Certified bond orders and charges of the heptatrienyl cation in the Pariser–Parr–Pople model

The neutral parent is C₇H₉, with the SMILES [CH2]C=CC=CC=C. Its seven carbons, numbered in that order, have one π orbital each, and the six bonds are 1–2–…–7. The Hamiltonian is H = −t Σ hᵢⱼ + U Σ nᵢ↑nᵢ↓ + Σ Vᵢⱼ(nᵢ − 1)(nⱼ − 1), where hᵢⱼ = Σσ (c†ᵢσ cⱼσ + h.c.) hops along a bond. Here t = 2.4 eV and U = 11.13 eV. The geometry is idealized as flat, with bonds of 1.4 Å and 120° angles; 1–2–3–4, 2–3–4–5, 3–4–5–6 and 4–5–6–7 are trans. The last sum has each pair of atoms once. At r Å apart, Vᵢⱼ is the Mataga–Nishimoto form U/(1 + Ur/14.4) rounded to 0.01 eV, which at the shortest distances gives 5.35 eV at 1.40 Å, 3.87 eV at 2.425 Å and 2.88 eV at 3.70 Å.

Consider the lowest state of this finite lattice model with six π electrons and total spin S = Sᶻ = 0, or the equal mixture if there are several. We bound its expectation values of 10 local operators X, such as h₁₂, n₂, n₁↑n₁↓ and S₁·S₂. A bond's order is ⟨hᵢⱼ⟩/2.

Bounds are rounded outwards (lower ones down, upper ones up, after a tiny safety margin that can shift even round values). Ratios and percentages come from the printed numbers.

The Hückel levels are ±4.435, ±3.394, ±1.837 and 0 eV, so six free electrons close a shell below a gap of 1.837 eV. Atom by atom, the frontier orbitals are (0.46, 0.35, −0.19, −0.50, −0.19, 0.35, 0.46) at −1.837 eV and (0.50, 0, −0.50, 0, 0.50, 0, −0.50) at 0 eV. A Lanczos vector of spin 0 over 1225 determinants shows that the lowest singlet has ⟨H⟩ ≤ −13.7529 eV, against −12.2307 eV for the best determinant found, a correlation energy of 1.5222 eV. So that singlet's ⟨X⟩ lies between the least and greatest values over all moments that obey its ceiling on ⟨H⟩, make ⟨A†B⟩ a positive semidefinite matrix, and have ⟨A†Z⟩ = 0 for Z = Σnᵢ − 6 and the total Sᶻ and S⁺. They are also invariant under spin rotations and the symmetry (1↔7, 2↔6, 3↔5). A and B run over 1, cᵢσ, nᵢ, nᵢ↑nᵢ↓, cᵢ↑cᵢ↓ and the spins Sᵢ and the families below, together with adjoints, spin-rotated images and i ↔ j.

level | added | moments | ⟨H⟩ ≥ | room under the ceiling | room/correlation energy | seconds for all X
1 | nᵢ↓cᵢ↑ on the 7 atoms | 122 | −15.8539 | 2.1010 | 138% | 2.0
2 | c†c and cc on all 21 pairs (the D, Q and G conditions); Sᶻᵢcⱼ↑ + S⁻ᵢcⱼ↓ on the 6 bonds | 512 | −14.0928 | 0.3399 | 22% | 24
3 | nᵢcⱼ↑ on the 6 bonds; c†ⱼ↓cᵢ↑cᵢ↓ on the 6 bonds; Sᶻᵢcₖ↑ + S⁻ᵢcₖ↓ on the 5 pairs i, k two bonds apart | 898 | −13.9231 | 0.1702 | 11% | 52
4 | stationarity conditions, ⟨[H, A†B]⟩ = 0, true of any eigenstate, for A and B of the form cᵢ↑ or nᵢ↓cᵢ↑ | 928 | −13.9220 | 0.1691 | 11% | 54

Each end of each interval on ⟨X⟩ has its own verified certificate.

X | free electrons | level 1 | level 2 | level 3 | level 4 | symmetry-averaged trial state
h₁₂ | 1.631 | [0.56, 1.88] | [1.08, 1.66] | [1.206, 1.619] | [1.250, 1.581] | 1.472
h₂₃ | 1.090 | [0.22, 1.69] | [0.74, 1.31] | [0.812, 1.232] | [0.891, 1.157] | 1.004
h₃₄ | 1.307 | [0.43, 1.42] | [0.92, 1.34] | [1.050, 1.318] | [1.068, 1.295] | 1.231
h₁₂ − h₂₃ | 0.541 | [−0.95, 1.48] | [−0.15, 0.87] | [0.021, 0.766] | [0.137, 0.639] | 0.468
n₂ | 1.000 | [0.47, 1.31] | [0.75, 1.10] | [0.810, 1.057] | [0.875, 0.983] | 0.948
n₃ | 0.750 | [0.44, 1.28] | [0.62, 0.99] | [0.662, 0.922] | [0.728, 0.862] | 0.773
n₁↑n₁↓ | 0.141 | [−0.01, 0.25] | [0.009, 0.123] | [0.021, 0.107] | [0.034, 0.085] | 0.060
n₄↑n₄↓ | 0.250 | [−0.01, 0.55] | [0.02, 0.28] | [0.058, 0.247] | [0.083, 0.203] | 0.154
S₁·S₂ | −0.249 | [−0.67, 0.67] | [−0.48, −0.22] | [−0.452, −0.261] | [−0.437, −0.270] | −0.377
S₂·S₃ | −0.111 | [−0.65, 0.65] | [−0.31, −0.05] | [−0.252, −0.075] | [−0.242, −0.082] | −0.143

Level 2 proves that the interaction lowers ⟨n₁↑n₁↓⟩ and that atom 3 has a positive π charge. Level 3 proves that bond 1–2 has a higher order than 2–3 and that the interaction lowers ⟨S₁·S₂⟩. Level 4 proves that atom 2 has a positive π charge. Subtracting level 4's intervals of h₁₂ and h₂₃ would give [0.093, 0.690], 1.19 times as wide as bounding the difference itself. Stationarity narrows the intervals by 10% for S₂·S₃ up to 56% for n₂.

A worse trial state raises the ceiling. At level 3 the interval for h₂₃ then grows like this:

ceiling raised by | room | interval | width/√room
0 | 0.1702 | [0.812, 1.232] | 1.0
0.2 | 0.3702 | [0.706, 1.323] | 1.0
0.5 | 0.6702 | [0.588, 1.418] | 1.0
3 | 3.1702 | [−0.033, 1.774] | 1.0

From the first row to the third, the width goes as the room to the power 0.50, near the ½ expected if the least energy at fixed ⟨X⟩ is quadratic in ⟨X⟩.